Density-matrix bounds for triplet HBC as C–B–H bends, (4e, 5o)

The model geometry, chosen for the triplet, is linear, with these bond lengths in Å: B–C 1.45; B–H 1.19. From there the angle C–B–H is set to θ = 90°, 105°, 120°, 135°, 150°, 165° and 180°. At each point H is the Coulomb Hamiltonian of 4 electrons in the 5 natural orbitals of a ³A″ CASSCF/cc-pVDZ solution, with 4 inner orbitals (4 a′) kept full. This finite model is defined by its integrals in double precision, and its lower bounds say nothing about the continuum.

Orbitals at 165° (Cs labels; main atomic weights):
1 (a′): on C; C 2p 49%, C 2s 35%
2 (a′): in-plane π(B–C); C 2p 65%, B 2p 26%
3 (a″): π(B–C); C 2p 62%, B 2p 37%
4 (a′): in-plane π*(B–C); B 2p 50%, C 2p 39%
5 (a″): π*(B–C); B 2p 57%, C 2p 37%

E(θ) is H's lowest triplet eigenvalue, in millihartree (mEh) from −62.942 hartree. The correlation energy will mean its depth below Φ, the high-spin determinant of these orbitals with most weight in that state. How do the lower bounds hold up along this path, and what do they prove about its shape?

Energy bounds are rounded outwards (lower ones down, upper ones up). The gaps and percentages that follow come from the printed numbers, and are rounded up where marked ≤.

⟨H⟩ is linear in the one- and two-electron density matrices (the moments), so its minimum under conditions that every state obeys is a lower bound, here certified in interval arithmetic. The minimizing moments are called the optimum. With annihilators a, occupations n = a†a and their total N, ⟨B†B⟩ ≥ 0 for any linear combination B of monomials aa (D), a†a† (Q) or a†a (G). For aaa (T1) or a†aa (T2), the three-electron terms cancel in ⟨B†B + BB†⟩ ≥ 0. With S_z = S = 1, the sum rules are ⟨X(N↑ − 3)⟩ = ⟨X(N↓ − 1)⟩ = ⟨XS₊⟩ = 0 for X = 1 or a†a.

Full CI gives the trial state Ψ (³A″), which is numerically exact, so the gaps below are the lower bounds' own slack.
θ | natural occupations | weight of Φ | correlation energy | E ≤
90° | 1.83 1.01 0.98 0.14 0.03 | 0.88 | 64.3 | −0.154
105° | 1.82 1.01 0.98 0.16 0.03 | 0.89 | 65.7 | −18.102
120° | 1.84 1.01 0.98 0.14 0.03 | 0.90 | 62.1 | −31.624
135° | 1.87 1.01 0.98 0.12 0.03 | 0.92 | 56.8 | −39.724
150° | 1.89 1.01 0.98 0.09 0.03 | 0.93 | 50.8 | −43.020
165° | 1.92 1.00 0.98 0.05 0.04 | 0.94 | 42.4 | −42.723
180° | 1.95 0.99 0.99 0.03 0.03 | 0.96 | 29.8 | −41.689

Lower bounds, with each gap as a share of the correlation energy:
θ | DQ | DQG | DQG+T1 | DQG+T1+T2
90° | −70.2 (109%) | −2.18 (3.2%) | −0.155 (≤ 0.0016%) | −0.155 (≤ 0.0016%)
105° | −88.3 (107%) | −20.084 (3.0%) | −18.103 (≤ 0.0016%) | −18.103 (≤ 0.0016%)
120° | −98.5 (108%) | −33.480 (3.0%) | −31.625 (≤ 0.0017%) | −31.625 (≤ 0.0017%)
135° | −102.6 (111%) | −41.418 (3.0%) | −39.725 (≤ 0.0018%) | −39.725 (≤ 0.0018%)
150° | −101.1 (114%) | −44.502 (2.9%) | −43.021 (≤ 0.0020%) | −43.021 (≤ 0.0020%)
165° | −92.1 (116%) | −43.775 (2.5%) | −42.724 (≤ 0.0024%) | −42.724 (≤ 0.0024%)
180° | −61.22 (66%) | −41.885 (0.66%) | −41.690 (≤ 0.0034%) | −41.690 (≤ 0.0034%)
mean seconds | 0.05 | 0.1 | 0.2 | 0.8

Next is the DQG optimum, uncertified. An eigenvalue is the least value of a condition's mean square over B with coefficients of norm 1 (– if above −10⁻⁵).
θ | DQG gap | largest difference from Ψ's occupations | T1 eigenvalue | T2 eigenvalue | gap closed by T1
90° | 2.026 | 0.0075 | −0.0083 | −0.0096 | 99.95%
105° | 1.982 | 0.0068 | −0.0076 | −0.0090 | 99.9%
120° | 1.856 | 0.0061 | −0.0066 | −0.0080 | 99.9%
135° | 1.694 | 0.0071 | −0.0059 | −0.0070 | 99.9%
150° | 1.482 | 0.0072 | −0.0054 | −0.0059 | 99.9%
165° | 1.052 | 0.0059 | −0.0050 | −0.0049 | 99.9%
180° | 0.196 | 0.0050 | −0.0025 | −0.0028 | 99.5%

At 90°, where the DQG gap is largest in mEh, Ψ has the leading weights |21100⟩ 0.884, |01120⟩ 0.036, |11110⟩ 0.027 (digits are occupations of that point's natural orbitals, in order). The DQG optimum violates T1, for example on orbitals 1 [mixed], 3 [π(B–C)], 4 [in-plane π*(B–C)] and 5 [π*(B–C)]. Take B₁ = a₃↑a₁↓a₁↑, B₂ = a₅↑a₄↓a₄↑, B₃ = a₄↑a₃↑a₁↓ and B₄ = a₅↑a₄↑a₁↓, with {B₁†, B₂} = 0 (braces are anticommutators).
rounded mean of | Ψ | DQG
{B₁†, B₁} = n₁↑n₁↓n₃↑ + (1−n₁↑)(1−n₁↓)(1−n₃↑) = 1 − n₁↑ − n₁↓ − n₃↑ + n₁↑n₁↓ + n₁↑n₃↑ + n₁↓n₃↑ | 0.8862 | 0.8830
{B₂†, B₂} = n₄↑n₄↓n₅↑ + (1−n₄↑)(1−n₄↓)(1−n₅↑) | 0.8860 | 0.8824
{B₃†, B₃} = n₁↓n₃↑n₄↑ + (1−n₁↓)(1−n₃↑)(1−n₄↑) | 0.0184 | 0.0210
{B₄†, B₄} = n₁↓n₄↑n₅↑ + (1−n₁↓)(1−n₄↑)(1−n₅↑) | 0.0060 | 0.0070
{B₁†, B₃} = [n₁↓n₃↑ − (1−n₁↓)(1−n₃↑)]a†₁↑a₄↑ = −(1 − n₁↓ − n₃↑)a†₁↑a₄↑ | 0.0485 | 0.0477
{B₁†, B₄} = −[n₁↓ + (1−n₁↓)]a†₁↑a†₃↑a₅↑a₄↑ = −a†₁↑a†₃↑a₅↑a₄↑ | −0.0386 | −0.0545
{B₂†, B₃} = [n₄↑ + (1−n₄↑)]a†₄↓a†₅↑a₃↑a₁↓ = a†₄↓a†₅↑a₃↑a₁↓ | 0.0638 | 0.0770
{B₂†, B₄} = −[n₄↑n₅↑ − (1−n₄↑)(1−n₅↑)]a†₄↓a₁↓ = (1 − n₄↑ − n₅↑)a†₄↓a₁↓ | −0.0397 | −0.0395
{B₃†, B₄} = −[n₁↓n₄↑ − (1−n₁↓)(1−n₄↑)]a†₃↑a₅↑ = (1 − n₁↓ − n₄↑)a†₃↑a₅↑ | 0.0001 | 0.0037
For B = B₁ + B₂ − 5B₃ + 8B₄, the last column gives ⟨B†B + BB†⟩ = 0.8830 + 0.8824 + 25×0.0210 + 64×0.0070 − 10×0.0477 − 16×0.0545 − 10×0.0770 − 16×0.0395 − 80×0.0037 = −0.3086, against 0.2324 in Ψ. Alone, this 4×4 block gives E ≥ −2.081, closing 4.9% of the gap.

That optimum also violates T2, for example on orbitals 1, 2 [mixed], 3 [π(B–C)], 4 [in-plane π*(B–C)] and 5 [π*(B–C)]. Take B₁ = a†₁↓a₄↑a₃↑, B₂ = a†₂↓a₅↑a₄↑ and B₃ = a†₄↓a₅↑a₄↑.
rounded mean of | Ψ | DQG
{B₁†, B₁} = (1−n₁↓)n₃↑n₄↑ + n₁↓(1−n₃↑)(1−n₄↑) = n₁↓ − n₁↓n₃↑ − n₁↓n₄↑ + n₃↑n₄↑ | 0.0809 | 0.0824
{B₂†, B₂} = (1−n₂↓)n₄↑n₅↑ + n₂↓(1−n₄↑)(1−n₅↑) | 0.0045 | 0.0072
{B₃†, B₃} = n₄↑(1−n₄↓)n₅↑ + (1−n₄↑)n₄↓(1−n₅↑) | 0.0046 | 0.0071
{B₁†, B₂} = [n₄↑ + (1−n₄↑)]a†₂↓a†₃↑a₅↑a₁↓ = a†₂↓a†₃↑a₅↑a₁↓ | −0.0098 | −0.0128
{B₁†, B₃} = −[n₄↑ + (1−n₄↑)]a†₃↑a†₄↓a₅↑a₁↓ = −a†₃↑a†₄↓a₅↑a₁↓ | −0.0102 | −0.0131
{B₂†, B₃} = −[n₄↑n₅↑ − (1−n₄↑)(1−n₅↑)]a†₄↓a₂↓ = (1 − n₄↑ − n₅↑)a†₄↓a₂↓ | −0.0019 | −0.0045
For B = B₁ + 3B₂ + 3B₃, the last column gives ⟨B†B + BB†⟩ = 0.0824 + 9×0.0072 + 9×0.0071 − 6×0.0128 − 6×0.0131 − 18×0.0045 = −0.0253, against 0.0086 in Ψ. Alone, this 3×3 block gives E ≥ −2.16, closing 1.0% of the gap.

At 165°, Ψ has the leading weights |21100⟩ 0.944, |01120⟩ 0.014, |11011⟩ 0.0098. The DQG optimum violates T1, for example on orbitals 1 [on C], 2 [in-plane π(B–C)], 3 [π(B–C)], 4 [in-plane π*(B–C)] and 5 [π*(B–C)]. Take B₁ = a₅↑a₄↓a₄↑, B₂ = a₅↑a₁↓a₁↑, B₃ = a₄↓a₃↑a₂↑ and B₄ = a₄↓a₃↑a₁↑, with {B₂†, B₃} = 0.
rounded mean of | Ψ | DQG
{B₁†, B₁} = n₄↑n₄↓n₅↑ + (1−n₄↑)(1−n₄↓)(1−n₅↑) = 1 − n₄↑ − n₄↓ − n₅↑ + n₄↑n₄↓ + n₄↑n₅↑ + n₄↓n₅↑ | 0.9451 | 0.9421
{B₂†, B₂} = n₁↑n₁↓n₅↑ + (1−n₁↑)(1−n₁↓)(1−n₅↑) | 0.0178 | 0.0187
{B₃†, B₃} = n₂↑n₃↑n₄↓ + (1−n₂↑)(1−n₃↑)(1−n₄↓) | 0.0180 | 0.0179
{B₄†, B₄} = n₁↑n₃↑n₄↓ + (1−n₁↑)(1−n₃↑)(1−n₄↓) | 0.0071 | 0.0078
{B₁†, B₂} = [n₅↑ + (1−n₅↑)]a†₄↑a†₄↓a₁↓a₁↑ = a†₄↑a†₄↓a₁↓a₁↑ | −0.1157 | −0.1177
{B₁†, B₃} = −[n₄↓ + (1−n₄↓)]a†₄↑a†₅↑a₃↑a₂↑ = −a†₄↑a†₅↑a₃↑a₂↑ | −0.0540 | −0.0585
{B₁†, B₄} = −[n₄↓ + (1−n₄↓)]a†₄↑a†₅↑a₃↑a₁↑ = −a†₄↑a†₅↑a₃↑a₁↑ | 0.0628 | 0.0688
{B₂†, B₄} = [n₁↑ + (1−n₁↑)]a†₁↓a†₅↑a₄↓a₃↑ = a†₁↓a†₅↑a₄↓a₃↑ | −0.0100 | −0.0102
{B₃†, B₄} = [n₃↑n₄↓ − (1−n₃↑)(1−n₄↓)]a†₂↑a₁↑ = −(1 − n₃↑ − n₄↓)a†₂↑a₁↑ | 0.0018 | 0.0022
For B = B₁ + 4B₂ + 4B₃ − 5B₄, the last column gives ⟨B†B + BB†⟩ = 0.9421 + 16×0.0187 + 16×0.0179 + 25×0.0078 − 8×0.1177 − 8×0.0585 − 10×0.0688 + 40×0.0102 − 40×0.0022 = −0.0549, against 0.0378 in Ψ. Alone, this 4×4 block gives E ≥ −43.665, closing 10% of the gap.

That optimum also violates T2, for example on orbitals 1 [on C], 2 [in-plane π(B–C)], 3 [π(B–C)] and 5 [π*(B–C)]. Take B₁ = a†₃↓a₃↑a₂↑, B₂ = a†₅↓a₃↑a₁↑, B₃ = a†₃↓a₃↑a₁↑ and B₄ = a†₁↓a₅↑a₃↑.
rounded mean of | Ψ | DQG
{B₁†, B₁} = n₂↑n₃↑(1−n₃↓) + (1−n₂↑)(1−n₃↑)n₃↓ = n₃↓ + n₂↑n₃↑ − n₂↑n₃↓ − n₃↑n₃↓ | 0.96507 | 0.96091
{B₂†, B₂} = n₁↑n₃↑(1−n₅↓) + (1−n₁↑)(1−n₃↑)n₅↓ | 0.95300 | 0.95019
{B₃†, B₃} = n₁↑n₃↑(1−n₃↓) + (1−n₁↑)(1−n₃↑)n₃↓ | 0.95245 | 0.94962
{B₄†, B₄} = (1−n₁↓)n₃↑n₅↑ + n₁↓(1−n₃↑)(1−n₅↑) | 0.01003 | 0.00941
{B₁†, B₂} = −[n₃↑ + (1−n₃↑)]a†₂↑a†₅↓a₃↓a₁↑ = −a†₂↑a†₅↓a₃↓a₁↑ | 0.00207 | 0.00221
{B₁†, B₃} = [n₃↑(1−n₃↓) − (1−n₃↑)n₃↓]a†₂↑a₁↑ = (n₃↑ − n₃↓)a†₂↑a₁↑ | 0.00538 | 0.00615
{B₁†, B₄} = [n₃↑ + (1−n₃↑)]a†₁↓a†₂↑a₅↑a₃↓ = a†₁↓a†₂↑a₅↑a₃↓ | −0.03018 | −0.03164
{B₂†, B₃} = −[n₁↑n₃↑ − (1−n₁↑)(1−n₃↑)]a†₃↓a₅↓ = (1 − n₁↑ − n₃↑)a†₃↓a₅↓ | −0.00064 | −0.00037
{B₂†, B₄} = [n₃↑ + (1−n₃↑)]a†₁↑a†₁↓a₅↓a₅↑ = a†₁↑a†₁↓a₅↓a₅↑ | −0.06454 | −0.06515
{B₃†, B₄} = −[n₃↑ + (1−n₃↑)]a†₁↑a†₁↓a₅↑a₃↓ = −a†₁↑a†₁↓a₅↑a₃↓ | −0.06299 | −0.06313
For B = B₁ + 2B₂ + 2B₃ + 28B₄, the last column gives ⟨B†B + BB†⟩ = 0.96091 + 4×0.95019 + 4×0.94962 + 784×0.00941 + 4×0.00221 + 4×0.00615 − 56×0.03164 − 8×0.00037 − 112×0.06515 − 112×0.06313 = −0.17113, against 0.50163 in Ψ. Alone, this 4×4 block gives E ≥ −43.773, closing 0.2% of the gap.

At 180°, Ψ has the leading weights |21100⟩ 0.962, |20011⟩ 0.012, |02110⟩ 0.0065. The DQG optimum violates T1, for example on orbitals 1 [on C], 2, 3 [π(B–C)] and 4, 5 [π*(B–C)]. Take B₁ = a₃↑a₂↑a₁↓ and B₂ = a₅↑a₄↑a₁↓.
rounded mean of | Ψ | DQG
{B₁†, B₁} = n₁↓n₂↑n₃↑ + (1−n₁↓)(1−n₂↑)(1−n₃↑) = 1 − n₁↓ − n₂↑ − n₃↑ + n₁↓n₂↑ + n₁↓n₃↑ + n₂↑n₃↑ | 0.9619 | 0.9616
{B₂†, B₂} = n₁↓n₄↑n₅↑ + (1−n₁↓)(1−n₄↑)(1−n₅↑) | 0.0121 | 0.0114
{B₁†, B₂} = [n₁↓ + (1−n₁↓)]a†₂↑a†₃↑a₅↑a₄↑ = a†₂↑a†₃↑a₅↑a₄↑ | 0.1079 | 0.1087
For B = B₁ − 8B₂, the last column gives ⟨B†B + BB†⟩ = 0.9616 + 64×0.0114 − 16×0.1087 = −0.0480, against 0.0099 in Ψ. Alone, this 2×2 block, the better of two tried, gives E ≥ −41.868, closing 8.7% of the gap.

One point's lower bound and another's upper bound enclose E(180°) − E(150°), which the trial energies put at 1.331.
conditions | at least | at most | width over that
DQG | −41.885 − (−43.020) = 1.135 | −41.689 − (−44.502) = 2.813 | 126%
DQG+T1 | −41.690 − (−43.020) = 1.33 | −41.689 − (−43.021) = 1.332 | 0.15%
DQG+T1+T2 | −41.690 − (−43.020) = 1.33 | −41.689 − (−43.021) = 1.332 | 0.15%
DQG+T1 proves that 150° is the lowest of these points in this orbital space, whereas DQG cannot rule out 165°.